The spinless Salpeter equation for two quarks of mass 1.6 GeV in the Cornell potential

In the continuum in three dimensions (ħ = c = 1, r in GeV⁻¹), H = 2√(p² + 2.56) + V(r), with V = −0.6/r + 0.2r. Bound the lowest level E for ℓ = 0, 1 and 3. Gaps are relative to the kinetic energy, without the rest mass.

Bounds are rounded outwards (lower ones down, upper ones up). Gaps and other percentages come from the printed numbers.

Two local substitutes for the root give lower bounds. One is Herbst's inequality, which in the sector ℓ is |p| ≥ C/r with C = 2Γ(ℓ/2 + 1)²/Γ(ℓ/2 + ½)². It's applied after √(p² + 2.56) ≥ s|p| + 1.6√(1 − s²) for any s in [0, 1]. The other uses that the square root is operator monotone: for any φ(r), 2.56 + p² ≥ M = 2.56 + φ′ + (2ℓ + 2)φ/r − φ², so H ≥ V + 2√M if M ≥ 0. From above, the root lies below each tangent (2.56 + p² + μ²)/(2μ), which gives a Schrödinger operator, and Ritz's method can take it exactly in momentum space. All bounds are proved in interval arithmetic. Brackets show the gap to the best bound on the other side.

For ℓ = 0, where the kinetic energy is about 0.514 (uncertified):
- With C = 2/π and s = 0.54, V + 1.08C/r ≥ 0.2646, with its minimum at r ≈ 0.66, and the mass adds about 2.6933, so E ≥ 2.957 (89%).
- φ = 0.5/r gives M = 0.25/r² + 2.56 and E ≥ 2.640 (150%), tightest at r ≈ 0.39.
- φ = 0.21/r + 1.02r/(0.5 + r) gives M = 0.1659/r² + 2.56 + 2.6316/(0.5 + r) − 1.02r/(0.5 + r)² − 1.0404r²/(0.5 + r)² and E ≥ 3.353 (12%), tightest at r ≈ 0.21 and 1.6.
- φ = 0.14/r + 1.05r/(0.5 + r) + 2.3r e^(−5r) gives M = 0.1204/r² + 2.56 + 2.856/(0.5 + r) − 1.05r/(0.5 + r)² − 1.1025r²/(0.5 + r)² + 6.256e^(−5r) − 11.5r e^(−5r) − 4.83r²e^(−5r)/(0.5 + r) − 5.29r²e^(−10r) and E ≥ 3.373 (7.8%), tightest at r ≈ 0.67 and 1.6.
- The best φ solves a Klein–Gordon problem: a validated node count shows 2.56 + p² ≥ max(3.396 − V, 0)²/4, so E ≥ 3.396 (3.3%).
- The nonrelativistic tangent μ = 1.6 adds 3.2 to the level of p²/1.6 + V, at most 0.2774, so E ≤ 3.478 (16%).
- The tangent μ = 1.82 adds about 3.2266 to the level of p²/1.82 + V, at most 0.2238, so E ≤ 3.451 (11%).
- The radial function e^(−0.99r) has ⟨V⟩ = −4801/16500 ≈ −0.2910 and ⟨p²⟩ = 0.9801, so Jensen's inequality would put its kinetic term below 3.7631. Its momentum density, ∝ p²/(p² + 0.9801)⁴, gives about 3.7084, so E ≤ 3.418 (4.3%).
- Polynomials of 4, 6 and 8 terms times e^(−3r) give E ≤ 3.4551, 3.4163 and 3.4131 (1.4 s).
So 3.396 ≤ E ≤ 3.4131, a gap of 3.3%. The last Ritz step gained 19% of that.

For ℓ = 1, where the kinetic energy is about 0.438 (uncertified):
- With C = π/2 and s = 0.45, V + 0.9C/r ≥ 0.8068, with its minimum at r ≈ 2.0, and the mass adds about 2.8577, so E ≥ 3.664 (59%).
- φ = 1.5/r gives M = 2.25/r² + 2.56 and E ≥ 3.632 (66%), tightest at r ≈ 1.9.
- φ = 0.4/r + 0.342r e^(−0.1r) gives M = 1.04/r² + 2.56 + 1.4364e^(−0.1r) − 0.0342r e^(−0.1r) − 0.116964r²e^(−0.2r) and E ≥ 3.907 (3.1%), tightest at r ≈ 1.7 and 4.6.
- φ = 0.12/r + 0.3545r e^(−0.1r) + 0.336r e^(−r) gives M = 0.3456/r² + 2.56 + 1.68742e^(−0.1r) − 0.03545r e^(−0.1r) − 0.12567025r²e^(−0.2r) + 1.59936e^(−r) − 0.336r e^(−r) − 0.238224r²e^(−1.1r) − 0.112896r²e^(−2r) and E ≥ 3.9181 (0.53%), tightest at r ≈ 0.69 and 2.1.
- The best φ gives E ≥ 3.9193 (0.26%).
- The nonrelativistic tangent μ = 1.6 adds 3.2 to the level of p²/1.6 + V, at most 0.75887, so E ≤ 3.9589 (9.0%).
- The tangent μ = 1.82 adds about 3.22659 to the level of p²/1.82 + V, at most 0.70633, so E ≤ 3.9330 (3.1%).
- The radial function r e^(−0.91r) has ⟨V⟩ = 25157/91000 ≈ 0.276451 and ⟨p²⟩ = 0.8281, so Jensen's inequality would put its kinetic term below 3.68136. Its momentum density, ∝ p⁴/(p² + 0.8281)⁶, gives about 3.656554, so E ≤ 3.9331 (3.2%).
- Polynomials of 4, 6 and 8 terms times r e^(−2r) give E ≤ 3.924370, 3.920427 and 3.920426 (1.5 s).
So 3.9193 ≤ E ≤ 3.920426, a gap of 0.26%. The last Ritz step gained under 0.1% of that.

For ℓ = 3, where the kinetic energy is about 0.561 (uncertified):
- With C = 9π/8 and s = 0.51, V + 1.02C/r ≥ 1.5504, with its minimum at r ≈ 3.9, and the mass adds about 2.75256, so E ≥ 4.302 (33%).
- φ = 4/r gives M = 12/r² + 2.56 and E ≥ 4.284 (37%), tightest at r ≈ 3.8.
- φ = 0.2/r + 1.38r/√(25 + r²) gives M = 1.36/r² + 2.56 + 11.868/√(25 + r²) − 1.9044r²/(25 + r²) − 1.38r²/(25 + r²)^(3/2) and E ≥ 4.4800 (1.8%), tightest at r ≈ 4.6.
- φ = 0.33/r + 0.56r/√(25 + r²) + 0.1491r e^(−0.05r) gives M = 2.2011/r² + 2.56 + 1.243494e^(−0.05r) − 0.007455r e^(−0.05r) − 0.02223081r²e^(−0.1r) + 4.6704/√(25 + r²) − 0.166992r²e^(−0.05r)/√(25 + r²) − 0.3136r²/(25 + r²) − 0.56r²/(25 + r²)^(3/2) and E ≥ 4.4879 (0.34%), tightest at r ≈ 3.0 and 5.4.
- The best φ gives E ≥ 4.48933 (0.089%).
- The nonrelativistic tangent μ = 1.6 adds 3.2 to the level of p²/1.6 + V, at most 1.342923, so E ≤ 4.54293 (9.6%).
- The tangent μ = 1.88 adds about 3.241702 to the level of p²/1.88 + V, at most 1.257832, so E ≤ 4.49954 (1.8%).
- The radial function r³ e^(−r) has ⟨V⟩ = 3/4 ≈ 0.7500000 and ⟨p²⟩ = 1, so Jensen's inequality would put its kinetic term below 3.773593. Its momentum density, ∝ p⁸/(p² + 1)¹⁰, gives about 3.7560502, so E ≤ 4.50606 (3.0%).
- Polynomials of 4, 6 and 8 terms times r³ e^(−2r) give E ≤ 4.4963929, 4.4898292 and 4.4898278 (1.7 s).
So 4.48933 ≤ E ≤ 4.4898278, a gap of 0.089%. The last Ritz step gained 0.28% of that.

The step from ℓ = 0 to ℓ = 1 is therefore between 0.506 and 0.525 GeV.